What an optimal P, Q and G certificate looks like

Example 1: ZnCl⁺ with its Zn–Cl bond stretched to 2.90 Å (singlet), in 6-31G*

ZnCl⁺, with its Zn–Cl bond stretched from 2.06 to 2.90 Å. Its nuclei are fixed at these points, in Å:
Zn 0 0 −1.049
Cl 0 0 1.851
We keep 18 electrons in 38 localized RHF/6-31G* orbitals, and freeze 28 core electrons. Filled in Hartree–Fock: 1 = dxy(Zn), 2 = dx²−y²(Zn), 3 = dyz(Zn), 4 = dxz(Zn), 5 = dz²(Zn), 6 = σ(Zn–Cl), 7 = s(Cl), 8 = px(Cl), 9 = py(Cl). Empty: 10 = sp(Zn), 11 = px(Zn), 12 = py(Zn), 13 = σ*(Zn–Cl). Outer (empty, and beyond the valence shells): 14–29 = s, px, py, pz, dxy, dyz, dz², dxz, dx²−y², f−3, f−2, f−1, f+0, f+1, f+2, f+3 on Zn; 30–38 = s, px, py, pz, dxy, dyz, dz², dxz, dx²−y² on Cl.

H is the Hamiltonian in these orbitals, defined by its integrals rounded to doubles, and E₀ is its lowest singlet energy, in this finite basis and not the continuum. Energies are in millihartree, measured from the Hartree–Fock energy, rounded to −2236.61934 hartree. Hartree–Fock means the solution that our iterations reach, which need not be the lowest. Bounds are proved, rounding errors included, and other numbers are only computed. The bounds are rounded outwards, and the windows between them come from the printed numbers. A solve can stop short of its optimum, usually by under 0.1 millihartree, so two solves of the same program can differ slightly.

A lower bound L comes from a semidefinite program that writes H − L as a sum of squares, plus terms that vanish at this electron number and spin. The P, Q and G conditions supply the squares O†O in which O is a sum of terms a_p a_q (P), of terms a†_p a†_q (Q), or of terms a†_p a_q and a constant (G).

An upper bound comes from a trial state, for which we try two or more choices of orbitals and starting point, suggested by a rough solve of a larger program that also has squares of cubic operators, and keep the most promising. Apart from the bound, we compute the state's second-order perturbation correction, from a random sample of its terms if there are too many to sum.

A selected-CI trial state of about 1 million determinants in natural orbitals gives E₀ ≤ −378.8, and second-order perturbation theory would lower its energy by 3.1. P, Q and G give E₀ ≥ −463.3, so the window between the bounds is 84.5 wide.

Each condition splits into blocks by the spin of O. Singlet P has the terms b(p,q) = (a_p↑ a_q↓ + a_q↑ a_p↓)/√2 and b(p,p) = a_p↑ a_p↓, and singlet Q has their adjoints. Singlet G has e(p,q) = (a†_p↑ a_q↑ + a†_p↓ a_q↓)/√2. For a triplet block we show one spin component, which carries the weight of all three. Every term of G has its Hartree–Fock mean subtracted. A block's weight is the sum of its squared coefficients, its rank counts its orthogonal squares that weigh over 1 millihartree, and its slack is the mean of its squares in the trial state. The slacks add up to the window, apart from rounding. A spin multiplet of squares counts once in the rank, and in full in the weight.
block | rank | weight | slack
singlet P | 418 | 34000 | 14.26
triplet P | 332 | 100000 | 14.29
singlet Q | 30 | 3200 | 5.73
triplet Q | 9 | 1400 | 0.76
singlet G | 224 | 61000 | 36.65
triplet G | 148 | 31000 | 12.81

Let Z be a block's Gram matrix, so that its squares sum to Σ Z_AB A†B over its terms A and B. A term's weight is Z_AA. Completing the square on A splits off Z_AA O†O, with O = Σ_B (Z_AB/Z_AA) B. The bound is tight only if O nearly annihilates the ground state. If Hartree–Fock dominates that state, O is built mostly of terms that annihilate Hartree–Fock, and uses the other terms X to cancel what correlation leaves. If X is nearly orthogonal to the rest of those, its best coefficient is about −Σ_B c_B ⟨X†B⟩/⟨X†X⟩, where the c_B are the coefficients of the terms that annihilate Hartree–Fock. Below, means are in the trial state, in thousandths.

Singlet P. Here are some of its heaviest terms.
term | orbitals | weight
b(30,30) | outer s(Cl) | 230
b(36,36) | outer dz²(Cl) | 220
b(34,34) | outer dxy(Cl) | 210
b(23,23) | outer f−3(Zn) | 210
b(27,27) | outer f+1(Zn) | 200
b(35,35) | outer dyz(Cl) | 200
b(16,12) | outer py(Zn) and py(Zn) | 200
b(33,30) | outer pz(Cl) and outer s(Cl) | 190

Complete the square on b(30,30). The largest term of O that doesn't annihilate Hartree–Fock is X = b(9,9), for py(Cl), with ⟨X†X⟩ = 971. The largest that do are these.
term B | orbitals | coefficient | ⟨B†B⟩ | ⟨X†B⟩
b(30,30) | outer s(Cl) | 1.00 | 0.59 | −12
b(32,32) | outer py(Cl) | 0.22 | 1.4 | −35
b(31,31) | outer px(Cl) | 0.22 | 1.4 | −4
b(33,33) | outer pz(Cl) | 0.21 | 0.17 | −3
b(30,13) | outer s(Cl) and σ*(Zn–Cl) | 0.16 | 1.1 | −3
b(30,10) | outer s(Cl) and sp(Zn) | −0.11 | 0.29 | 5
These suggest −(−1.00·12 − 0.22·35 − 0.22·4 − 0.21·3 − 0.16·3 − 0.11·5)/971 = 0.023 for the coefficient of X, and the certificate has 0.056.
With only the terms that annihilate Hartree–Fock, ⟨O†O⟩ would be 3.7. With all its terms it is 1.4.

Complete the square on b(23,23). The largest term of O that doesn't annihilate Hartree–Fock is X = b(2,2), for dx²−y²(Zn), with ⟨X†X⟩ = 989. The largest that do are these.
term B | orbitals | coefficient | ⟨B†B⟩ | ⟨X†B⟩
b(23,23) | outer f−3(Zn) | 1.00 | 0.096 | −7
b(29,29) | outer f+3(Zn) | 0.57 | 0.095 | −6
b(22,22) | outer dx²−y²(Zn) | 0.34 | 0.90 | −29
b(18,18) | outer dxy(Zn) | 0.34 | 0.90 | −2
b(28,28) | outer f+2(Zn) | 0.22 | 0.084 | −5
b(24,24) | outer f−2(Zn) | 0.22 | 0.084 | 0
These suggest −(−1.00·7 − 0.57·6 − 0.34·29 − 0.34·2 − 0.22·5)/989 = 0.022 for the coefficient of X, and the certificate has 0.035.
With only the terms that annihilate Hartree–Fock, ⟨O†O⟩ would be 1.8. With all its terms it is 0.75.

Triplet P. Here are some of its heaviest terms.
term | orbitals | weight
a18↑ a1↑ | outer dxy(Zn) and dxy(Zn) | 1700
a19↑ a3↑ | outer dyz(Zn) and dyz(Zn) | 1700
a20↑ a5↑ | outer dz²(Zn) and dz²(Zn) | 1700
a23↑ a1↑ | outer f−3(Zn) and dxy(Zn) | 1400
a25↑ a3↑ | outer f−1(Zn) and dyz(Zn) | 1300
a26↑ a5↑ | outer f+0(Zn) and dz²(Zn) | 1300
a25↑ a5↑ | outer f−1(Zn) and dz²(Zn) | 1200
a26↑ a3↑ | outer f+0(Zn) and dyz(Zn) | 1000

Complete the square on a18↑ a1↑. Its largest terms are these.
term B | orbitals | coefficient | ⟨B†B⟩
a18↑ a1↑ | outer dxy(Zn) and dxy(Zn) | 1.00 | 0.15
a20↑ a5↑ | outer dz²(Zn) and dz²(Zn) | 0.42 | 0.18
a21↑ a4↑ | outer dxz(Zn) and dxz(Zn) | 0.34 | 0.16
a19↑ a3↑ | outer dyz(Zn) and dyz(Zn) | 0.34 | 0.16
a22↑ a2↑ | outer dx²−y²(Zn) and dx²−y²(Zn) | 0.10 | 0.15
a14↑ a5↑ | outer s(Zn) and dz²(Zn) | 0.06 | 1.7
With only the terms that annihilate Hartree–Fock, ⟨O†O⟩ would be 0.09. With all its terms it is 0.09.

Complete the square on a25↑ a5↑. Its largest terms are these.
term B | orbitals | coefficient | ⟨B†B⟩
a25↑ a5↑ | outer f−1(Zn) and dz²(Zn) | 1.00 | 0.44
a26↑ a3↑ | outer f+0(Zn) and dyz(Zn) | 0.90 | 0.60
a28↑ a3↑ | outer f+2(Zn) and dyz(Zn) | 0.32 | 0.48
a24↑ a4↑ | outer f−2(Zn) and dxz(Zn) | −0.32 | 0.48
a25↑ a2↑ | outer f−1(Zn) and dx²−y²(Zn) | 0.28 | 0.72
With only the terms that annihilate Hartree–Fock, ⟨O†O⟩ would be 0.06. With all its terms it is 0.06.

Singlet Q. Here are some of its heaviest terms.
term | orbitals | weight
b(1,1)† | dxy(Zn) | 210
b(5,5)† | dz²(Zn) | 210
b(7,7)† | s(Cl) | 160
b(8,7)† | px(Cl) and s(Cl) | 130
b(5,1)† | dz²(Zn) and dxy(Zn) | 120
b(3,1)† | dyz(Zn) and dxy(Zn) | 120
b(4,3)† | dxz(Zn) and dyz(Zn) | 120
b(2,1)† | dx²−y²(Zn) and dxy(Zn) | 110

Complete the square on b(1,1)†. The largest term of O that doesn't annihilate Hartree–Fock is X = b(18,18)†, for outer dxy(Zn), with ⟨X†X⟩ = 992. The largest that do are these.
term B | orbitals | coefficient | ⟨B†B⟩ | ⟨X†B⟩
b(1,1)† | dxy(Zn) | 1.00 | 1.1 | −29
b(2,2)† | dx²−y²(Zn) | 0.47 | 1.1 | −2
b(4,4)† | dxz(Zn) | 0.42 | 1.1 | −3
b(3,3)† | dyz(Zn) | 0.42 | 1.1 | −3
b(5,5)† | dz²(Zn) | 0.40 | 1.2 | −4
These suggest −(−1.00·29 − 0.47·2 − 0.42·3 − 0.42·3 − 0.40·4)/992 = 0.034 for the coefficient of X, and the certificate has 0.048.
With only the terms that annihilate Hartree–Fock, ⟨O†O⟩ would be 3.6. With all its terms it is 1.5.

Triplet Q. Here are some of its heaviest terms.
term | orbitals | weight
a†2↑ a†1↑ | dx²−y²(Zn) and dxy(Zn) | 350
a†5↑ a†3↑ | dz²(Zn) and dyz(Zn) | 250
a†4↑ a†3↑ | dxz(Zn) and dyz(Zn) | 87
a†4↑ a†2↑ | dxz(Zn) and dx²−y²(Zn) | 85
a†9↑ a†8↑ | py(Cl) and px(Cl) | 40
a†13↑ a†6↑ | σ*(Zn–Cl) and σ(Zn–Cl) | 38

Complete the square on a†2↑ a†1↑. The largest term of O that doesn't annihilate Hartree–Fock is X = a†22↑ a†18↑, for outer dx²−y²(Zn) and outer dxy(Zn), with ⟨X†X⟩ = 992. The largest that do are these.
term B | orbitals | coefficient | ⟨B†B⟩ | ⟨X†B⟩
a†2↑ a†1↑ | dx²−y²(Zn) and dxy(Zn) | 1.00 | 0.67 | −22
a†4↑ a†3↑ | dxz(Zn) and dyz(Zn) | 0.49 | 0.45 | −2
a†18↑ a†2↑ | outer dxy(Zn) and dx²−y²(Zn) | 0.03 | 5.3 | 5
a†22↑ a†1↑ | outer dx²−y²(Zn) and dxy(Zn) | −0.03 | 5.3 | −5
These suggest −(−1.00·22 − 0.49·2 + 0.03·5 + 0.03·5)/992 = 0.023 for the coefficient of X, and the certificate has 0.026.
With only the terms that annihilate Hartree–Fock, ⟨O†O⟩ would be 0.89. With all its terms it is 0.20.

Singlet G. Here are some of its heaviest terms.
term | orbitals | weight
e(1,18) | outer dxy(Zn) → dxy(Zn) | 1200
e(5,20) | outer dz²(Zn) → dz²(Zn) | 1200
e(1,29) | outer f+3(Zn) → dxy(Zn) | 800
e(5,26) | outer f+0(Zn) → dz²(Zn) | 780
e(3,25) | outer f−1(Zn) → dyz(Zn) | 780
e(5,25) | outer f−1(Zn) → dz²(Zn) | 680
e(3,26) | outer f+0(Zn) → dyz(Zn) | 590
e(1,24) | outer f−2(Zn) → dxy(Zn) | 560

Complete the square on e(1,18). The largest term of O that doesn't annihilate Hartree–Fock is X = e(22,2), for dx²−y²(Zn) → outer dx²−y²(Zn), with ⟨X†X⟩ = 997. The largest that do are these.
term B | orbitals | coefficient | ⟨B†B⟩ | ⟨X†B⟩
e(1,18) | outer dxy(Zn) → dxy(Zn) | 1.00 | 7.5 | −46
e(2,22) | outer dx²−y²(Zn) → dx²−y²(Zn) | 0.63 | 7.5 | −29
e(4,21) | outer dxz(Zn) → dxz(Zn) | 0.49 | 7.5 | −39
e(3,19) | outer dyz(Zn) → dyz(Zn) | 0.49 | 7.5 | −39
e(5,20) | outer dz²(Zn) → dz²(Zn) | 0.45 | 7.5 | −37
These suggest −(−1.00·46 − 0.63·29 − 0.49·39 − 0.49·39 − 0.45·37)/997 = 0.119 for the coefficient of X, and the certificate has 0.125.
With only the terms that annihilate Hartree–Fock, ⟨O†O⟩ would be 68.0. With all its terms it is 0.84.

Complete the square on e(3,25). The largest term of O that doesn't annihilate Hartree–Fock is X = e(26,5), for dz²(Zn) → outer f+0(Zn), with ⟨X†X⟩ = 994. The largest that do are these.
term B | orbitals | coefficient | ⟨B†B⟩ | ⟨X†B⟩
e(3,25) | outer f−1(Zn) → dyz(Zn) | 1.00 | 0.85 | −15
e(5,26) | outer f+0(Zn) → dz²(Zn) | 0.85 | 0.96 | −8
e(4,27) | outer f+1(Zn) → dxz(Zn) | 0.54 | 0.84 | −15
e(2,28) | outer f+2(Zn) → dx²−y²(Zn) | 0.53 | 0.53 | −8
e(1,24) | outer f−2(Zn) → dxy(Zn) | 0.53 | 0.53 | −8
e(5,28) | outer f+2(Zn) → dz²(Zn) | 0.29 | 0.045 | 0
e(2,26) | outer f+0(Zn) → dx²−y²(Zn) | 0.22 | 0.033 | 0
e(20,26) | outer f+0(Zn) → outer dz²(Zn) | 0.15 | 0.81 | 0
These suggest −(−1.00·15 − 0.85·8 − 0.54·15 − 0.53·8 − 0.53·8)/994 = 0.039 for the coefficient of X, and the certificate has 0.046.
With only the terms that annihilate Hartree–Fock, ⟨O†O⟩ would be 8.1. With all its terms it is 0.60.

Triplet G. Here are some of its heaviest terms.
term | orbitals | weight
a†2↓ a29↑ | outer f+3(Zn) → dx²−y²(Zn) | 700
a†3↓ a25↑ | outer f−1(Zn) → dyz(Zn) | 690
a†5↓ a26↑ | outer f+0(Zn) → dz²(Zn) | 680
a†5↓ a25↑ | outer f−1(Zn) → dz²(Zn) | 600
a†2↓ a22↑ | outer dx²−y²(Zn) → dx²−y²(Zn) | 570
a†3↓ a19↑ | outer dyz(Zn) → dyz(Zn) | 560
a†5↓ a20↑ | outer dz²(Zn) → dz²(Zn) | 550
a†3↓ a26↑ | outer f+0(Zn) → dyz(Zn) | 520

Complete the square on a†2↓ a29↑. The largest term of O that doesn't annihilate Hartree–Fock is X = a†26↓ a4↑, for dxz(Zn) → outer f+0(Zn), with ⟨X†X⟩ = 993. The largest that do are these.
term B | orbitals | coefficient | ⟨B†B⟩ | ⟨X†B⟩
a†2↓ a29↑ | outer f+3(Zn) → dx²−y²(Zn) | 1.00 | 0.097 | −1
a†1↓ a23↑ | outer f−3(Zn) → dxy(Zn) | 1.00 | 0.098 | −1
a†4↓ a28↑ | outer f+2(Zn) → dxz(Zn) | 0.46 | 0.082 | −3
a†3↓ a24↑ | outer f−2(Zn) → dyz(Zn) | 0.46 | 0.082 | −3
a†5↓ a27↑ | outer f+1(Zn) → dz²(Zn) | 0.26 | 0.089 | 6
a†4↓ a26↑ | outer f+0(Zn) → dxz(Zn) | −0.10 | 0.078 | 3
a†22↓ a29↑ | outer f+3(Zn) → outer dx²−y²(Zn) | −0.08 | 0.77 | 0
a†18↓ a23↑ | outer f−3(Zn) → outer dxy(Zn) | −0.08 | 0.78 | 0
These suggest −(−1.00·1 − 1.00·1 − 0.46·3 − 0.46·3 + 0.26·6 − 0.10·3)/993 = 0.004 for the coefficient of X, and the certificate has 0.007.
With only the terms that annihilate Hartree–Fock, ⟨O†O⟩ would be 0.13. With all its terms it is 0.10.

Complete the square on a†3↓ a19↑. The largest term of O that doesn't annihilate Hartree–Fock is X = a†19↓ a3↑, for dyz(Zn) → outer dyz(Zn), with ⟨X†X⟩ = 991. The largest that do are these.
term B | orbitals | coefficient | ⟨B†B⟩ | ⟨X†B⟩
a†3↓ a19↑ | outer dyz(Zn) → dyz(Zn) | 1.00 | 0.94 | 29
a†5↓ a20↑ | outer dz²(Zn) → dz²(Zn) | 0.83 | 0.94 | 3
a†2↓ a22↑ | outer dx²−y²(Zn) → dx²−y²(Zn) | 0.61 | 0.94 | 4
a†1↓ a18↑ | outer dxy(Zn) → dxy(Zn) | 0.61 | 0.94 | 4
a†4↓ a21↑ | outer dxz(Zn) → dxz(Zn) | 0.61 | 0.94 | 4
These suggest −(1.00·29 + 0.83·3 + 0.61·4 + 0.61·4 + 0.61·4)/991 = −0.039 for the coefficient of X, and the certificate has −0.050.
With only the terms that annihilate Hartree–Fock, ⟨O†O⟩ would be 5.2. With all its terms it is 0.87.

Example 2: dimethylzinc with its Zn–C3 bond stretched to 2.40 Å, in 6-31G*

The definitions and methods carry over from above, with every symbol now referring to this example.

Dimethylzinc (C₂H₆Zn, SMILES C[Zn]C, with its heavy atoms numbered from the left), with its Zn–C3 bond stretched from 2.04 to 2.40 Å. Its nuclei are fixed at these points, in Å:
C1 0 2.109 0
Zn 0 0.067 0
C3 0 −2.333 0
H4 −0.505 2.512 −0.874
H5 1.009 2.512 0
H6 −0.505 2.512 0.874
H7 −1.009 −2.736 0
H8 0.505 −2.736 0.874
H9 0.505 −2.736 −0.874
We keep 26 electrons in 63 localized RHF/6-31G* orbitals, and freeze 22 core electrons. Filled in Hartree–Fock: 1 = σ(C1–Zn), 2 = σ(C1–H4), 3 = σ(C1–H5), 4 = σ(C1–H6), 5 = d(Zn), 6 = dxz(Zn), 7 = dxy(Zn), 8 = dyz(Zn), 9 = d′(Zn), 10 = σ(Zn–C3), 11 = σ(C3–H7), 12 = σ(C3–H8), 13 = σ(C3–H9). Empty: 14 = σ*(C1–Zn), 15 = σ*(C1–H4), 16 = σ*(C1–H5), 17 = σ*(C1–H6), 18 = px(Zn), 19 = pz(Zn), 20 = σ*(Zn–C3), 21 = σ*(C3–H7), 22 = σ*(C3–H8), 23 = σ*(C3–H9). Outer (empty, and beyond the valence shells): 24–32 = s, px, py, pz, dxy, dyz, dz², dxz, dx²−y² on C1; 33–48 = s, px, py, pz, dxy, dyz, dz², dxz, dx²−y², f−3, f−2, f−1, f+0, f+1, f+2, f+3 on Zn; 49–57 = s, px, py, pz, dxy, dyz, dz², dxz, dx²−y² on C3; 58 = s on H4; 59 = s on H5; 60 = s on H6; 61 = s on H7; 62 = s on H8; 63 = s on H9.

Energies are in millihartree, measured from the Hartree–Fock energy, rounded to −1856.66806 hartree.

A selected-CI trial state of about 500,000 determinants in localized orbitals gives E₀ ≤ −515.4, and second-order perturbation theory would lower its energy by 29.3. P, Q and G give E₀ ≥ −674.9, so the window between the bounds is 159.5 wide.

block | rank | weight | slack
singlet P | 1159 | 64000 | 24.09
triplet P | 1023 | 170000 | 21.61
singlet Q | 34 | 3600 | 6.26
triplet Q | 12 | 1300 | 0.39
singlet G | 550 | 100000 | 85.19
triplet G | 374 | 55000 | 21.95

Singlet P. Here are some of its heaviest terms.
term | orbitals | weight
b(56,56) | outer dxz(C3) | 350
b(31,31) | outer dxz(C1) | 340
b(55,55) | outer dz²(C3) | 340
b(53,53) | outer dxy(C3) | 340
b(28,28) | outer dxy(C1) | 330
b(57,57) | outer dx²−y²(C3) | 310
b(32,32) | outer dx²−y²(C1) | 310
b(55,53) | outer dz²(C3) and outer dxy(C3) | 290

Complete the square on b(56,56). The largest term of O that doesn't annihilate Hartree–Fock is X = b(12,12), for σ(C3–H8), with ⟨X†X⟩ = 980. The largest that do are these.
term B | orbitals | coefficient | ⟨B†B⟩ | ⟨X†B⟩
b(56,56) | outer dxz(C3) | 1.00 | 0.30 | −9
b(55,55) | outer dz²(C3) | 0.65 | 0.29 | −10
b(57,55) | outer dx²−y²(C3) and outer dz²(C3) | −0.41 | 0.11 | 0
b(57,57) | outer dx²−y²(C3) | 0.33 | 0.29 | −5
b(54,54) | outer dyz(C3) | 0.32 | 0.29 | −9
b(53,53) | outer dxy(C3) | 0.28 | 0.29 | −5
These suggest −(−1.00·9 − 0.65·10 − 0.33·5 − 0.32·9 − 0.28·5)/980 = 0.022 for the coefficient of X, and the certificate has 0.064.
With only the terms that annihilate Hartree–Fock, ⟨O†O⟩ would be 5.8. With all its terms it is 3.2.

Complete the square on b(53,53). The largest term of O that doesn't annihilate Hartree–Fock is X = b(10,10), for σ(Zn–C3), with ⟨X†X⟩ = 961. The largest that do are these.
term B | orbitals | coefficient | ⟨B†B⟩ | ⟨X†B⟩
b(53,53) | outer dxy(C3) | 1.00 | 0.29 | −9
b(57,57) | outer dx²−y²(C3) | 0.81 | 0.29 | −10
b(56,56) | outer dxz(C3) | 0.29 | 0.30 | −2
b(54,54) | outer dyz(C3) | 0.28 | 0.29 | −9
b(21,21) | σ*(C3–H7) | 0.18 | 6.6 | −9
b(55,55) | outer dz²(C3) | 0.15 | 0.29 | −5
b(57,21) | outer dx²−y²(C3) and σ*(C3–H7) | −0.13 | 0.19 | 2
b(20,10) | σ*(Zn–C3) and σ(Zn–C3) | −0.11 | 11.8 | 18
These suggest −(−1.00·9 − 0.81·10 − 0.29·2 − 0.28·9 − 0.18·9 − 0.15·5 − 0.13·2 − 0.11·18)/961 = 0.026 for the coefficient of X, and the certificate has 0.067.
With only the terms that annihilate Hartree–Fock, ⟨O†O⟩ would be 5.8. With all its terms it is 3.3.

Triplet P. Here are some of its heaviest terms.
term | orbitals | weight
a40↑ a6↑ | outer dxz(Zn) and dxz(Zn) | 1700
a38↑ a8↑ | outer dyz(Zn) and dyz(Zn) | 1700
a39↑ a5↑ | outer dz²(Zn) and d(Zn) | 1400
a46↑ a6↑ | outer f+1(Zn) and dxz(Zn) | 1300
a41↑ a9↑ | outer dx²−y²(Zn) and d′(Zn) | 1300
a62↑ a12↑ | outer s(H8) and σ(C3–H8) | 1300
a46↑ a5↑ | outer f+1(Zn) and d(Zn) | 1300
a60↑ a4↑ | outer s(H6) and σ(C1–H6) | 1300

Complete the square on a40↑ a6↑. Its largest terms are these.
term B | orbitals | coefficient | ⟨B†B⟩
a40↑ a6↑ | outer dxz(Zn) and dxz(Zn) | 1.00 | 0.14
a41↑ a9↑ | outer dx²−y²(Zn) and d′(Zn) | 0.30 | 1.1
a38↑ a8↑ | outer dyz(Zn) and dyz(Zn) | 0.30 | 0.22
a37↑ a7↑ | outer dxy(Zn) and dxy(Zn) | 0.30 | 0.22
a39↑ a9↑ | outer dz²(Zn) and d′(Zn) | 0.17 | 3.0
a39↑ a5↑ | outer dz²(Zn) and d(Zn) | 0.15 | 1.0
a41↑ a5↑ | outer dx²−y²(Zn) and d(Zn) | −0.08 | 2.9
a33↑ a9↑ | outer s(Zn) and d′(Zn) | −0.05 | 0.57
With only the terms that annihilate Hartree–Fock, ⟨O†O⟩ would be 0.11. With all its terms it is 0.11.

Complete the square on a62↑ a12↑. Its largest terms are these.
term B | orbitals | coefficient | ⟨B†B⟩
a62↑ a12↑ | outer s(H8) and σ(C3–H8) | 1.00 | 0.073
a22↑ a12↑ | σ*(C3–H8) and σ(C3–H8) | 0.43 | 1.4
a56↑ a12↑ | outer dxz(C3) and σ(C3–H8) | 0.11 | 0.83
a62↑ a10↑ | outer s(H8) and σ(Zn–C3) | −0.09 | 1.1
a55↑ a12↑ | outer dz²(C3) and σ(C3–H8) | 0.09 | 0.79
With only the terms that annihilate Hartree–Fock, ⟨O†O⟩ would be 0.09. With all its terms it is 0.09.

Singlet Q. Here are some of its heaviest terms.
term | orbitals | weight
b(3,3)† | σ(C1–H5) | 200
b(5,5)† | d(Zn) | 190
b(11,11)† | σ(C3–H7) | 190
b(8,8)† | dyz(Zn) | 190
b(9,5)† | d′(Zn) and d(Zn) | 120
b(7,5)† | dxy(Zn) and d(Zn) | 120
b(8,7)† | dyz(Zn) and dxy(Zn) | 110
b(6,5)† | dxz(Zn) and d(Zn) | 85

Complete the square on b(3,3)†. The largest term of O that doesn't annihilate Hartree–Fock is X = b(16,16)†, for σ*(C1–H5), with ⟨X†X⟩ = 987. The largest that do are these.
term B | orbitals | coefficient | ⟨B†B⟩ | ⟨X†B⟩
b(3,3)† | σ(C1–H5) | 1.00 | 8.9 | −77
b(2,2)† | σ(C1–H4) | 0.11 | 8.9 | −7
b(4,4)† | σ(C1–H6) | 0.11 | 8.9 | −7
b(1,1)† | σ(C1–Zn) | 0.08 | 10.8 | −10
b(18,3)† | px(Zn) and σ(C1–H5) | −0.05 | 14.3 | 0
b(16,3)† | σ*(C1–H5) and σ(C1–H5) | −0.04 | 8.9 | −4
b(3,1)† | σ(C1–H5) and σ(C1–Zn) | 0.04 | 2.4 | 9
These suggest −(−1.00·77 − 0.11·7 − 0.11·7 − 0.08·10 + 0.04·4 + 0.04·9)/987 = 0.080 for the coefficient of X, and the certificate has 0.097.
With only the terms that annihilate Hartree–Fock, ⟨O†O⟩ would be 10.3. With all its terms it is 3.0.

Triplet Q. Here are some of its heaviest terms.
term | orbitals | weight
a†6↑ a†5↑ | dxz(Zn) and d(Zn) | 390
a†9↑ a†7↑ | d′(Zn) and dxy(Zn) | 230
a†9↑ a†8↑ | d′(Zn) and dyz(Zn) | 230
a†8↑ a†7↑ | dyz(Zn) and dxy(Zn) | 89
a†8↑ a†5↑ | dyz(Zn) and d(Zn) | 81
a†7↑ a†6↑ | dxy(Zn) and dxz(Zn) | 81
a†8↑ a†6↑ | dyz(Zn) and dxz(Zn) | 80
a†7↑ a†5↑ | dxy(Zn) and d(Zn) | 79

Complete the square on a†6↑ a†5↑. The largest term of O that doesn't annihilate Hartree–Fock is X = a†40↑ a†39↑, for outer dxz(Zn) and outer dz²(Zn), with ⟨X†X⟩ = 992. The largest that do are these.
term B | orbitals | coefficient | ⟨B†B⟩ | ⟨X†B⟩
a†6↑ a†5↑ | dxz(Zn) and d(Zn) | 1.00 | 0.61 | −18
a†8↑ a†7↑ | dyz(Zn) and dxy(Zn) | −0.47 | 0.42 | 2
a†7↑ a†6↑ | dxy(Zn) and dxz(Zn) | −0.04 | 0.41 | 0
a†8↑ a†5↑ | dyz(Zn) and d(Zn) | 0.04 | 0.41 | 0
a†40↑ a†5↑ | outer dxz(Zn) and d(Zn) | −0.03 | 5.0 | −3
These suggest −(−1.00·18 − 0.47·2 + 0.03·3)/992 = 0.019 for the coefficient of X, and the certificate has 0.023.
With only the terms that annihilate Hartree–Fock, ⟨O†O⟩ would be 0.80. With all its terms it is 0.27.

Singlet G. Here are some of its heaviest terms.
term | orbitals | weight
e(6,40) | outer dxz(Zn) → dxz(Zn) | 1200
e(7,37) | outer dxy(Zn) → dxy(Zn) | 1200
e(5,39) | outer dz²(Zn) → d(Zn) | 980
e(9,41) | outer dx²−y²(Zn) → d′(Zn) | 920
e(6,46) | outer f+1(Zn) → dxz(Zn) | 750
e(7,48) | outer f+3(Zn) → dxy(Zn) | 730
e(8,44) | outer f−1(Zn) → dyz(Zn) | 720
e(5,46) | outer f+1(Zn) → d(Zn) | 710

Complete the square on e(6,40). The largest term of O that doesn't annihilate Hartree–Fock is X = e(40,6), for dxz(Zn) → outer dxz(Zn), with ⟨X†X⟩ = 998. The largest that do are these.
term B | orbitals | coefficient | ⟨B†B⟩ | ⟨X†B⟩
e(6,40) | outer dxz(Zn) → dxz(Zn) | 1.00 | 7.3 | −28
e(5,39) | outer dz²(Zn) → d(Zn) | 0.54 | 5.5 | −38
e(8,38) | outer dyz(Zn) → dyz(Zn) | 0.49 | 7.2 | −37
e(7,37) | outer dxy(Zn) → dxy(Zn) | 0.49 | 7.2 | −37
e(9,41) | outer dx²−y²(Zn) → d′(Zn) | 0.40 | 5.1 | −30
e(5,41) | outer dx²−y²(Zn) → d(Zn) | −0.31 | 1.9 | 21
These suggest −(−1.00·28 − 0.54·38 − 0.49·37 − 0.49·37 − 0.40·30 − 0.31·21)/998 = 0.103 for the coefficient of X, and the certificate has 0.121.
With only the terms that annihilate Hartree–Fock, ⟨O†O⟩ would be 65.9. With all its terms it is 3.8.

Complete the square on e(8,44). The largest term of O that doesn't annihilate Hartree–Fock is X = e(44,8), for dyz(Zn) → outer f−1(Zn), with ⟨X†X⟩ = 994. The largest that do are these.
term B | orbitals | coefficient | ⟨B†B⟩ | ⟨X†B⟩
e(8,44) | outer f−1(Zn) → dyz(Zn) | 1.00 | 0.73 | −7
e(5,45) | outer f+0(Zn) → d(Zn) | 0.64 | 0.62 | −11
e(9,45) | outer f+0(Zn) → d′(Zn) | 0.61 | 0.22 | −8
e(9,47) | outer f+2(Zn) → d′(Zn) | 0.57 | 0.36 | −8
e(6,46) | outer f+1(Zn) → dxz(Zn) | 0.56 | 0.74 | −9
e(7,43) | outer f−2(Zn) → dxy(Zn) | 0.54 | 0.47 | −8
e(39,45) | outer f+0(Zn) → outer dz²(Zn) | 0.14 | 0.70 | 0
These suggest −(−1.00·7 − 0.64·11 − 0.61·8 − 0.57·8 − 0.56·9 − 0.54·8)/994 = 0.033 for the coefficient of X, and the certificate has 0.048.
With only the terms that annihilate Hartree–Fock, ⟨O†O⟩ would be 9.1. With all its terms it is 2.1.

Triplet G. Here are some of its heaviest terms.
term | orbitals | weight
a†12↓ a62↑ | outer s(H8) → σ(C3–H8) | 680
a†2↓ a58↑ | outer s(H4) → σ(C1–H4) | 680
a†6↓ a46↑ | outer f+1(Zn) → dxz(Zn) | 670
a†7↓ a48↑ | outer f+3(Zn) → dxy(Zn) | 650
a†5↓ a46↑ | outer f+1(Zn) → d(Zn) | 650
a†8↓ a44↑ | outer f−1(Zn) → dyz(Zn) | 600
a†6↓ a40↑ | outer dxz(Zn) → dxz(Zn) | 570
a†9↓ a42↑ | outer f−3(Zn) → d′(Zn) | 550

Complete the square on a†12↓ a62↑. The largest term of O that doesn't annihilate Hartree–Fock is X = a†22↓ a12↑, for σ(C3–H8) → σ*(C3–H8), with ⟨X†X⟩ = 983. The largest that do are these.
term B | orbitals | coefficient | ⟨B†B⟩ | ⟨X†B⟩
a†12↓ a62↑ | outer s(H8) → σ(C3–H8) | 1.00 | 0.90 | 4
a†12↓ a22↑ | σ*(C3–H8) → σ(C3–H8) | 0.42 | 6.9 | 78
a†12↓ a56↑ | outer dxz(C3) → σ(C3–H8) | 0.18 | 0.32 | 4
a†12↓ a49↑ | outer s(C3) → σ(C3–H8) | 0.16 | 0.12 | −2
a†12↓ a55↑ | outer dz²(C3) → σ(C3–H8) | 0.15 | 0.29 | 3
a†12↓ a54↑ | outer dyz(C3) → σ(C3–H8) | −0.10 | 0.29 | −3
These suggest −(1.00·4 + 0.42·78 + 0.18·4 − 0.16·2 + 0.15·3 + 0.10·3)/983 = −0.039 for the coefficient of X, and the certificate has −0.044.
With only the terms that annihilate Hartree–Fock, ⟨O†O⟩ would be 2.4. With all its terms it is 0.26.

Complete the square on a†7↓ a48↑. The largest term of O that doesn't annihilate Hartree–Fock is X = a†20↓ a10↑, for σ(Zn–C3) → σ*(Zn–C3), with ⟨X†X⟩ = 962. The largest that do are these.
term B | orbitals | coefficient | ⟨B†B⟩ | ⟨X†B⟩
a†7↓ a48↑ | outer f+3(Zn) → dxy(Zn) | 1.00 | 0.090 | 1
a†9↓ a42↑ | outer f−3(Zn) → d′(Zn) | −0.87 | 0.079 | −1
a†5↓ a42↑ | outer f−3(Zn) → d(Zn) | 0.49 | 0.059 | 0
a†8↓ a47↑ | outer f+2(Zn) → dyz(Zn) | 0.47 | 0.074 | 1
a†6↓ a43↑ | outer f−2(Zn) → dxz(Zn) | −0.45 | 0.073 | −1
These suggest −(1.00·1 + 0.87·1 + 0.47·1 + 0.45·1)/962 = −0.003 for the coefficient of X, and the certificate has −0.008.
With only the terms that annihilate Hartree–Fock, ⟨O†O⟩ would be 0.18. With all its terms it is 0.21.